A lower bound on the ³P energy of Mo³⁸⁺, starting from three moments of the distance between electrons

In Mo³⁸⁺, N = 4 electrons move around a fixed nucleus of charge Z = 42. In atomic units their nonrelativistic Hamiltonian is H = Σ h_i + Σ 1/r_ij, with h = −½∇² − Z/r and the second sum over the 6 pairs. We bound E, the lowest energy with total spin S = 1, orbital angular momentum L = 1 and even parity, in the continuum and not just in a basis set. H conserves those and the z components of S and L, so we fix them all. States and levels of H always mean those of this sector. Working is shown rounded, but the final bounds have been verified in interval arithmetic from the exact integrals. Bounds on E are rounded outwards, and the windows between them come from the printed numbers. Some other working uses unrounded values, so its last digits may not match, and a number printed as zero may only be small.

Shells and pairs
The levels of h are −Z²/2n², which is −882 for the K shell (1s) and −220.5 for the L shell (2s and 2p). Call everything orthogonal to them external, or X. There h ≥ −Z²/18 = −98.0. The lowest occupation of the shells is K²L², with a one-electron energy of −(5/4)Z² = −2205. Its only ³P term comes from the configuration 1s² 2p².

The mean of any function of r₁₂ in a pair state is a combination of the direct and exchange radial integrals F^k and G^k of its k-th Legendre component. For Z = 1 these are:
integral | r₁₂ | 1/r₁₂ | 1/r₁₂²
F⁰(1s,1s) | 35/16 | 5/8 | 2/3
F⁰(1s,2s) | 1007/162 | 17/81 | 0.09007
G⁰(1s,2s) | −896/19683 | 16/729 | 512/10935
F⁰(1s,2p) | 2549/486 | 59/243 | 0.08833
G¹(1s,2p) | −896/2187 | 112/2187 | 256/3645
F⁰(2p,2p) | 1815/256 | 93/512 | 11/210
F²(2p,2p) | −165/256 | 45/512 | 2/21

They scale as 1/Z, Z and Z². Here are the pair states at Z = 42, with the mean number of pairs that the ³P term has in each.
pair | number | integrals | ⟨r₁₂⟩ | ⟨1/r₁₂⟩ | ⟨1/r₁₂²⟩
1s² ¹S | 1 | F⁰ | 0.05208 | 26.25 | 1176
1s2s ¹S | 0 | F⁰ + G⁰ | 0.1469 | 9.737 | 241.5
1s2s ³S | 0 | F⁰ − G⁰ | 0.1491 | 7.893 | 76.28
1s2p ¹P° | 1 | F⁰ + (1/3)G¹ | 0.1216 | 10.91 | 197.1
1s2p ³P° | 3 | F⁰ − (1/3)G¹ | 0.1281 | 9.481 | 114.5
2p² ³P | 1 | F⁰ − (1/5)F² | 0.1719 | 6.891 | 58.80

The upper bound
Summed over the pairs, the repulsion is 26.25 + 10.91 + 3·9.481 + 6.891 = 72.5, so the hydrogenic state has the energy −2132.5. With Z − q in place of Z in its orbitals, it has −(5/4)(Z² − q²) + 1.726(Z − q). That is least at q = 0.690, and gives E ≤ −2133.0. Hydrogenic orbitals with the separate charges 41.6 for 1s and 40 for 2p give E ≤ −2133.6.

A first lower bound
Bazley's inequality says that 1/r₁₂ ≥ Π(Π r₁₂ Π)⁻¹Π for any projector Π on pair states. For each pair we may choose Π according to where the other electrons are, since that commutes with everything that acts on the pair. Take Π to project on the KK, KL or LL pair states, whichever makes the number of K electrons 2. The resulting Hamiltonian conserves the occupation of the shells. With two K electrons, each pair within the K and L shells keeps a repulsion of 1/⟨r₁₂⟩. All other pairs keep nothing.

In K²L² the repulsion kept is 19.20 + 8.222 + 3·7.805 + 5.818 = 56.7, which gives an energy of −2148.3. In K²LX, the K and L electrons must have spin 1/2. Of such terms, 1s² 2s ²S keeps the least repulsion, 19.20 + (1/2)·6.807 + (3/2)·6.708 = 32.7. In the same way, each other occupation that occurs in the sector has a floor under its energy.
occupation | one-electron energy ≥ | lowest term | repulsion kept | floor
K²LX | −2082.5 | 1s² 2s ²S | 32.7 | −2049.8
K²X² | −1960.0 | 1s² ¹S | 19.2 | −1940.8
KL³ | −1543.5 | – | 0 | −1543.5
KL²X | −1421.0 | – | 0 | −1421.0
KLX² | −1298.5 | – | 0 | −1298.5
L⁴ | −882.0 | – | 0 | −882.0
L³X | −759.5 | – | 0 | −759.5
L²X² | −637.0 | – | 0 | −637.0
Of the remaining occupations that symmetry doesn't rule out, KX³ has the lowest floor, −1176.0.
Every floor is higher, so E ≥ −2148.4.

Spending the spare energy
The other occupations have energy to spare, and we can trade it for more repulsion in the lowest one. Write V = 1/r₁₂, W = Π(Π r₁₂ Π)⁻¹Π and Q = 1 − Π. Bazley's inequality loses Δ = ΠVΠ − W. For any operator Y, expanding (1 − r₁₂Y)†V(1 − r₁₂Y) ≥ 0 gives V ≥ Y + Y† − Y†r₁₂Y. With Y = (1 − τ)W + τVΠ, that is V ≥ ΠVΠ − (1 − τ)²Δ + τ(QVΠ + ΠVQ). The last term takes the pair out of Π, and we remove it by completing a square with any κ > 0:
V ≥ ΠVΠ − (1 − τ)²Δ − τ²σ²/κ − κQ, where σ² = ΠV²Π − (ΠVΠ)².
The best τ is Δκ/(Δκ + σ²), which recovers τΔ. In return, a pair that is outside Π now attracts with strength κ. We use this only where the other electrons' shells are those of K²L² less a pair in Π, with its own κ and τ for KK, KL and LL pairs, and keep Bazley's inequality elsewhere.

For example, 1s2p ³P° has Δ = 9.481 − 1/0.1281 = 1.68 and σ² = 114.5 − 9.481² = 24.6. For small κ a class of pairs recovers about κΔ²/σ². Q can be divided as well. Let a pair with both electrons external pay κ′ in place of κ. If σ′² is the share of σ² that comes from such states, then σ²/κ becomes (σ² − σ′²)/κ + σ′²/κ′. Finding σ′² takes further exact integrals, beyond the three moments. Summed over the pairs:
pairs | Δ | σ² | σ′² | Δ²/σ²
KK | 7.05 | 487 | 338 | 0.10
KL | 7.72 | 152 | 56.5 | 0.39
LL | 1.07 | 11.3 | 6.36 | 0.10

Each other occupation pays for every pair whose removal leaves the same shells as removing a pair from K²L². Its spare energy, the height of its floor above −2148.3, has to cover both that payment and the gain in the bound.
occupation | spare energy | payment
K²LX | 98.5 | 2κ_KL + κ_LL
K²X² | 207.5 | κ′_LL
KL³ | 604.8 | 3κ_KK + 3κ_KL
KL²X | 727.3 | κ_KK + 2κ_KL
KLX² | 849.8 | κ′_KL
L⁴ | 1266 | 6κ_KK
L³X | 1389 | 3κ_KK
L²X² | 1511 | κ′_KK

The occupation with the least to spare for each payment is K²LX. A unit of its spare energy buys at first 0.39/2 = 0.20 from KL pairs or 0.10 from LL pairs, if κ′ = κ. It pays nothing for KK pairs, so only the other occupations limit κ_KK. We optimize the prices in several forms, to two digits, and note which occupation has the least left over.
form | κ_KK | κ_KL | κ_LL | κ′_KK | κ′_KL | κ′_LL | least left over | gain
all equal | 30 | 30 | 30 | 30 | 30 | 30 | K²LX | 7.6
only KK pairs | 190 | 0 | 0 | 190 | 0 | 0 | KL³ | 5.2
only KK and KL pairs | 150 | 44 | 0 | 150 | 44 | 0 | K²LX | 10.2
only KK and LL pairs | 190 | 0 | 92 | 190 | 0 | 92 | K²LX | 6.1
κ′ = κ in each class | 160 | 37 | 13 | 160 | 37 | 13 | K²LX | 10.6
all free | 160 | 37 | 11 | 1400 | 830 | 190 | K²LX | 12.5

The proof
KK pairs: σ²/κ is 149/160 + 338/1400 = 1.17, so take τ = 0.86 ≈ 7.05/(7.05 + 1.17). The loss is 0.14²·7.05 + 0.86²·1.17 = 1.01.
KL pairs: σ²/κ is 95.4/37 + 56.5/830 = 2.65, so take τ = 0.74 ≈ 7.72/(7.72 + 2.65). The loss is 0.26²·7.72 + 0.74²·2.65 = 1.97.
LL pairs: σ²/κ is 4.96/11 + 6.36/190 = 0.484, so take τ = 0.69 ≈ 1.07/(1.07 + 0.484). The loss is 0.31²·1.07 + 0.69²·0.484 = 0.334.
So K²L² keeps a repulsion of 72.5 − 3.3 = 69.2, for an energy of −2135.8. After paying, the lowest other floors are −2049.8 − 2·37 − 11 = −2134.8 for K²LX, −1543.5 − 3·160 − 3·37 = −2134.5 for KL³ and −1940.8 − 190 = −2130.8 for K²X².

Result
−2135.9 ≤ E ≤ −2133.6. The window of 2.3 is 3.2% of the hydrogenic state's repulsion, where Bazley's inequality alone left 14.8. For comparison, we try the hydrogenic states of four other terms, each at its best q. Two come out below our window, and the higher of those is 1s² 2s 2p ³P°. It has a repulsion of 1.624Z, so with q = 0.650 its energy is at most −2137.3. That proves that the lowest ³P state lies at least 1.4 above the lowest ³P° state.